Three-index conditions on a few orbitals: NaNC with C–N at 1.4 Å, (8e, 10o)

The model geometry is linear, with these bond lengths in Å: Na–N 2.10; C–N 1.18. From there C–N is set to 1.4 Å, the pieces moving rigidly. H is the Coulomb Hamiltonian of 8 electrons in the 10 natural orbitals of a ¹A₁ CASSCF/cc-pVDZ solution, with 8 inner orbitals (6 a₁, 1 b₁, 1 b₂) kept full. This finite model is defined by its integrals in double precision, and its lower bounds say nothing about the continuum.

Orbitals (C2v labels; main atomic weights; outer means beyond the valence shells):
1 (a₁): σ(C–N); N 2p 48%, C 2s 40%
2 (a₁): σ on C; C 2p 46%, C 2s 42%
3 (b₁), 4 (b₂): π(C–N); N 2p 65%, C 2p 34%
5 (b₁), 6 (b₂): π*(C–N); C 2p 64%, N 2p 35%
7 (a₁): σ*(C–N); C 2p 42%, N 2p 27%
8 (a₁): outer C sσ
9 (b₁), 10 (b₂): outer π

The determinant Φ with occupations |2222000000⟩ lies at −254.1032 hartree. E is H's lowest singlet eigenvalue, in millihartree (mEh) from there, and −E will be called the correlation energy. On which orbitals must T1 and T2′ be imposed to mend the DQG lower bound?

Energy bounds are rounded outwards (lower ones down, upper ones up). The gaps and percentages that follow come from the printed numbers.

⟨H⟩ is linear in the one- and two-electron density matrices (the moments), so its minimum under conditions that every state obeys is a lower bound, here certified in interval arithmetic. The minimizing moments are called the optimum. With annihilators a, occupations n = a†a and their total N, ⟨B†B⟩ ≥ 0 for any linear combination B of monomials aa (D), a†a† (Q) or a†a (G). For aaa (T1) or a†aa (T2), the three-electron terms cancel in ⟨B†B + BB†⟩ ≥ 0. T2′ is ⟨B†B + CC†⟩ ≥ 0, where C is of type a†aa and B adds single annihilators to it. The moments are spin-invariant, and obey the sum rules ⟨X(N − 8)⟩ = ⟨XS_z⟩ = 0 for X = 1 or a†a.

Full CI (3,588 ¹A₁ functions) gives a state Ψ with the leading weights |2222000000⟩ 0.884, |2211110000⟩ 0.023, |2202200000⟩ 0.018, |2220020000⟩ 0.018, |1212101000⟩ 0.0051, |1221011000⟩ 0.0051 and occupations 1.972, 1.950, 1.916, 1.916, 0.092, 0.092, 0.035, 0.012, 0.007, 0.007. Ψ proves E ≤ −184.280 and is numerically exact, so a lower bound's gap to that is its own slack. DQG gives E ≥ −205.3 in 0.4 s, a gap of 21.02 mEh, or 11% of the correlation energy.

Restricted to k orbitals, T1 and T2′ are matrices with one row for each operator, or k(2k² − k + 1) spin-adapted rows. The DQG optimum, with (uncertified) occupations 1.964, 1.940, 1.900, 1.900, 0.109, 0.109, 0.038, 0.018, 0.011, 0.011, violates them by over 10⁻⁵ on 0 of the 45 pairs, 13 of the 120 triples and 101 of the 210 quadruples of orbitals. An eigenvalue is the least value of a condition's mean square over B with coefficients of norm 1. Each line below adds the conditions on one of the most violated sets to DQG, or on all sets of a size at once, as separate matrices.
orbitals | rows | lowest eigenvalue | E ≥ | DQG gap closed
{3,6,10} | 48 | −0.0022 | −205.3 | 0%
{4,5,9} | 48 | −0.0022 | −205.3 | 0%
{1,2,7} | 48 | −0.0021 | −205.2 | 0.5%
{3,4,5,6} | 116 | −0.0040 | −205.2 | 0.5%
{1,2,7,8} | 116 | −0.0038 | −204.08 | 5.8%
{3,5,6,10} | 116 | −0.0034 | −205.2 | 0.5%
{4,5,6,9} | 116 | −0.0034 | −205.2 | 0.5%
all pairs | 630 | – | −205.3 | 0%
all triples | 5760 | – | −204.9 | 1.9%

Now grow the best of those quadruples, 1 [σ(C–N)], 2 [σ on C], 7 [σ*(C–N)] and 8 [outer C sσ], by adding each time the orbital that exposes the lowest eigenvalue. The DQG optimum violates T1 on the set. Take B₁ = a₇↑a₂↑a₁↓ and B₂ = a₇↑a₁↓a₁↑ (braces are anticommutators).
rounded mean of | Ψ | DQG
{B₁†, B₁} = n₁↓n₂↑n₇↑ + (1−n₁↓)(1−n₂↑)(1−n₇↑) = 1 − n₁↓ − n₂↑ − n₇↑ + n₁↓n₂↑ + n₁↓n₇↑ + n₂↑n₇↑ | 0.0081 | 0.0074
{B₂†, B₂} = n₁↑n₁↓n₇↑ + (1−n₁↑)(1−n₁↓)(1−n₇↑) | 0.0079 | 0.0071
{B₁†, B₂} = −[n₁↓n₇↑ − (1−n₁↓)(1−n₇↑)]a†₂↑a₁↑ = (1 − n₁↓ − n₇↑)a†₂↑a₁↑ | −0.0066 | −0.0084
In the last column the cross term's size exceeds the Cauchy–Schwarz limit √(0.0074×0.0071) = 0.0072. For B = B₁ + B₂, ⟨B†B + BB†⟩ = 0.0074 + 0.0071 − 2×0.0084 = −0.0023, against 0.0028 in Ψ.
The DQG optimum violates T2′ on the set. Take B₁ = a†₂↓a₈↑a₇↑, B₂ = a†₈↓a₇↑a₂↑ and B₃ = a†₈↓a₇↑a₁↑.
rounded mean of | Ψ | DQG
{B₁†, B₁} = (1−n₂↓)n₇↑n₈↑ + n₂↓(1−n₇↑)(1−n₈↑) = n₂↓ − n₂↓n₇↑ − n₂↓n₈↑ + n₇↑n₈↑ | 0.9578 | 0.9575
{B₂†, B₂} = n₂↑n₇↑(1−n₈↓) + (1−n₂↑)(1−n₇↑)n₈↓ | 0.0121 | 0.0098
{B₃†, B₃} = n₁↑n₇↑(1−n₈↓) + (1−n₁↑)(1−n₇↑)n₈↓ | 0.0081 | 0.0064
{B₁†, B₂} = [n₇↑ + (1−n₇↑)]a†₈↑a†₈↓a₂↓a₂↑ = a†₈↑a†₈↓a₂↓a₂↑ | −0.0464 | −0.0570
{B₁†, B₃} = [n₇↑ + (1−n₇↑)]a†₈↑a†₈↓a₂↓a₁↑ = a†₈↑a†₈↓a₂↓a₁↑ | −0.0120 | −0.0099
{B₂†, B₃} = [n₇↑(1−n₈↓) − (1−n₇↑)n₈↓]a†₂↑a₁↑ = (n₇↑ − n₈↓)a†₂↑a₁↑ | 0.0075 | 0.0080
For B = B₁ + 13B₂ − 13B₃, the last column gives ⟨B†B + BB†⟩ = 0.9575 + 169×0.0098 + 169×0.0064 − 26×0.0570 + 26×0.0099 − 338×0.0080 = −0.2333, against 0.9422 in Ψ. With 116 rows on {1,2,7,8} (0.4 s), E ≥ −204.08: 5.8% of the DQG gap is closed.

Adding orbital 3, 4, 5, 6, 9 or 10 would expose an eigenvalue of −0.00076, −0.00076, −0.0026, −0.0026, −0.0015 or −0.0015, so 5 [π*(C–N)] is next. The previous optimum violates T2′ on the enlarged set. Take B₁ = a†₇↓a₅↑a₁↑, B₂ = a†₅↓a₇↑a₂↑, B₃ = a†₅↓a₈↑a₁↑ and B₄ = a†₅↓a₇↑a₁↑, with {B₁†, B₂} = 0.
rounded mean of | Ψ | optimum
{B₁†, B₁} = n₁↑n₅↑(1−n₇↓) + (1−n₁↑)(1−n₅↑)n₇↓ = n₇↓ + n₁↑n₅↑ − n₁↑n₇↓ − n₅↑n₇↓ | 0.04282 | 0.04993
{B₂†, B₂} = n₂↑(1−n₅↓)n₇↑ + (1−n₂↑)n₅↓(1−n₇↑) | 0.01311 | 0.01884
{B₃†, B₃} = n₁↑(1−n₅↓)n₈↑ + (1−n₁↑)n₅↓(1−n₈↑) | 0.00778 | 0.01185
{B₄†, B₄} = n₁↑(1−n₅↓)n₇↑ + (1−n₁↑)n₅↓(1−n₇↑) | 0.00778 | 0.00959
{B₁†, B₃} = [n₁↑ + (1−n₁↑)]a†₅↑a†₅↓a₈↑a₇↓ = a†₅↑a†₅↓a₈↑a₇↓ | 0.00084 | 0.00049
{B₁†, B₄} = −[n₁↑ + (1−n₁↑)]a†₅↑a†₅↓a₇↓a₇↑ = −a†₅↑a†₅↓a₇↓a₇↑ | −0.00405 | −0.00751
{B₂†, B₃} = [(1−n₅↓) + n₅↓]a†₂↑a†₇↑a₈↑a₁↑ = a†₂↑a†₇↑a₈↑a₁↑ | −0.00196 | −0.00229
{B₂†, B₄} = [(1−n₅↓)n₇↑ − n₅↓(1−n₇↑)]a†₂↑a₁↑ = −(n₅↓ − n₇↑)a†₂↑a₁↑ | 0.00766 | 0.01203
{B₃†, B₄} = [n₁↑(1−n₅↓) − (1−n₁↑)n₅↓]a†₈↑a₇↑ = (n₁↑ − n₅↓)a†₈↑a₇↑ | −0.00354 | −0.00488
For B = B₁ − 4B₂ + 2B₃ + 7B₄, the last column gives ⟨B†B + BB†⟩ = 0.04993 + 16×0.01884 + 4×0.01185 + 49×0.00959 + 4×0.00049 − 14×0.00751 + 16×0.00229 − 56×0.01203 − 28×0.00488 = −0.00818, against 0.11486 in Ψ. With 230 rows on {1,2,5,7,8} (0.4 s), E ≥ −204.00: 6.2% of the DQG gap is closed.

Adding orbital 3, 4, 6, 9 or 10 would expose an eigenvalue of −0.0069, −0.0048, −0.0053, −0.0028 or −0.0014, so 3 [π(C–N)] is next. The previous optimum violates T1 on the enlarged set. Take B₁ = a₅↑a₃↑a₂↑ and B₂ = a₇↑a₂↑a₁↑.
rounded mean of | Ψ | optimum
{B₁†, B₁} = n₂↑n₃↑n₅↑ + (1−n₂↑)(1−n₃↑)(1−n₅↑) = 1 − n₂↑ − n₃↑ − n₅↑ + n₂↑n₃↑ + n₂↑n₅↑ + n₃↑n₅↑ | 0.00321 | 0.00328
{B₂†, B₂} = n₁↑n₂↑n₇↑ + (1−n₁↑)(1−n₂↑)(1−n₇↑) | 0.00137 | 0.00118
{B₁†, B₂} = −[n₂↑ + (1−n₂↑)]a†₃↑a†₅↑a₇↑a₁↑ = −a†₃↑a†₅↑a₇↑a₁↑ | −0.00066 | −0.00211
In the last column the cross term's size exceeds the Cauchy–Schwarz limit √(0.00328×0.00118) = 0.00197. For B = B₁ + 2B₂, ⟨B†B + BB†⟩ = 0.00328 + 4×0.00118 − 4×0.00211 = −0.00044, against 0.00605 in Ψ.
The previous optimum violates T2′ on the enlarged set. Take B₁ = a†₃↓a₂↑a₁↑, B₂ = a†₅↓a₇↑a₂↑, B₃ = a†₇↓a₇↑a₃↑ and B₄ = a†₅↓a₇↑a₁↑, with {B₁†, B₃} = 0.
rounded mean of | Ψ | optimum
{B₁†, B₁} = n₁↑n₂↑(1−n₃↓) + (1−n₁↑)(1−n₂↑)n₃↓ = n₃↓ + n₁↑n₂↑ − n₁↑n₃↓ − n₂↑n₃↓ | 0.03587 | 0.03588
{B₂†, B₂} = n₂↑(1−n₅↓)n₇↑ + (1−n₂↑)n₅↓(1−n₇↑) | 0.01311 | 0.01839
{B₃†, B₃} = n₃↑n₇↑(1−n₇↓) + (1−n₃↑)(1−n₇↑)n₇↓ | 0.01274 | 0.01214
{B₄†, B₄} = n₁↑(1−n₅↓)n₇↑ + (1−n₁↑)n₅↓(1−n₇↑) | 0.00778 | 0.00970
{B₁†, B₂} = −[n₂↑ + (1−n₂↑)]a†₁↑a†₅↓a₇↑a₃↓ = −a†₁↑a†₅↓a₇↑a₃↓ | −0.00980 | −0.00933
{B₁†, B₄} = [n₁↑ + (1−n₁↑)]a†₂↑a†₅↓a₇↑a₃↓ = a†₂↑a†₅↓a₇↑a₃↓ | −0.01076 | −0.01381
{B₂†, B₃} = −[n₇↑ + (1−n₇↑)]a†₂↑a†₇↓a₅↓a₃↑ = −a†₂↑a†₇↓a₅↓a₃↑ | 0.00163 | 0.00166
{B₂†, B₄} = [(1−n₅↓)n₇↑ − n₅↓(1−n₇↑)]a†₂↑a₁↑ = −(n₅↓ − n₇↑)a†₂↑a₁↑ | 0.00766 | 0.01136
{B₃†, B₄} = −[n₇↑ + (1−n₇↑)]a†₃↑a†₅↓a₇↓a₁↑ = −a†₃↑a†₅↓a₇↓a₁↑ | −0.00068 | −0.00247
For B = B₁ − 2B₂ + B₃ + 4B₄, the last column gives ⟨B†B + BB†⟩ = 0.03588 + 4×0.01839 + 0.01214 + 16×0.00970 + 4×0.00933 − 8×0.01381 − 4×0.00166 − 16×0.01136 − 8×0.00247 = −0.00454, against 0.04413 in Ψ. With 402 rows on {1,2,3,5,7,8} (0.7 s), E ≥ −202.73: 12% of the DQG gap is closed.

Adding orbital 4, 6, 9 or 10 would expose an eigenvalue of −0.0050, −0.0060, −0.0057 or −0.0014, so 6 [π*(C–N)] is next. The previous optimum violates T2′ on the enlarged set. Take B₁ = a†₆↓a₅↑a₃↓ and B₂ = a†₆↑a₅↑a₃↑.
rounded mean of | Ψ | optimum
{B₁†, B₁} = n₃↓n₅↑(1−n₆↓) + (1−n₃↓)(1−n₅↑)n₆↓ = n₆↓ + n₃↓n₅↑ − n₃↓n₆↓ − n₅↑n₆↓ | 0.0187 | 0.0094
{B₂†, B₂} = n₃↑n₅↑(1−n₆↑) + (1−n₃↑)(1−n₅↑)n₆↑ | 0.0097 | 0.0027
{B₁†, B₂} = −[n₅↑ + (1−n₅↑)]a†₃↓a†₆↑a₆↓a₃↑ = −a†₃↓a†₆↑a₆↓a₃↑ | −0.0036 | −0.0061
In the last column the cross term's size exceeds the Cauchy–Schwarz limit √(0.0094×0.0027) = 0.0050. For B = B₁ + 2B₂, ⟨B†B + BB†⟩ = 0.0094 + 4×0.0027 − 4×0.0061 = −0.0042, against 0.0431 in Ψ. With 644 rows on {1,2,3,5,6,7,8} (0.9 s), E ≥ −202.01: 16% of the DQG gap is closed.

Adding orbital 4, 9 or 10 would expose an eigenvalue of −0.011, −0.0063 or −0.0035, so 4 [π(C–N)] is next. With 968 rows on {1,2,3,4,5,6,7,8} (1.6 s), E ≥ −197.71: 36% of the DQG gap is closed.

Adding orbital 9 or 10 would expose an eigenvalue of −0.0054 or −0.0054, so 9 [outer π] is next. With 1,386 rows on {1,2,3,4,5,6,7,8,9} (3.7 s), E ≥ −193.88: 54% of the DQG gap is closed.

Orbital 10 [outer π] comes last. With 1,910 rows on {1,2,3,4,5,6,7,8,9,10} (7.9 s), E ≥ −185.364: 95% of the DQG gap is closed, and 1.084 mEh (0.59% of the correlation energy) is left.

So 9 of the 10 orbitals, with 73% of the rows, bring 57% of what all 10 gain.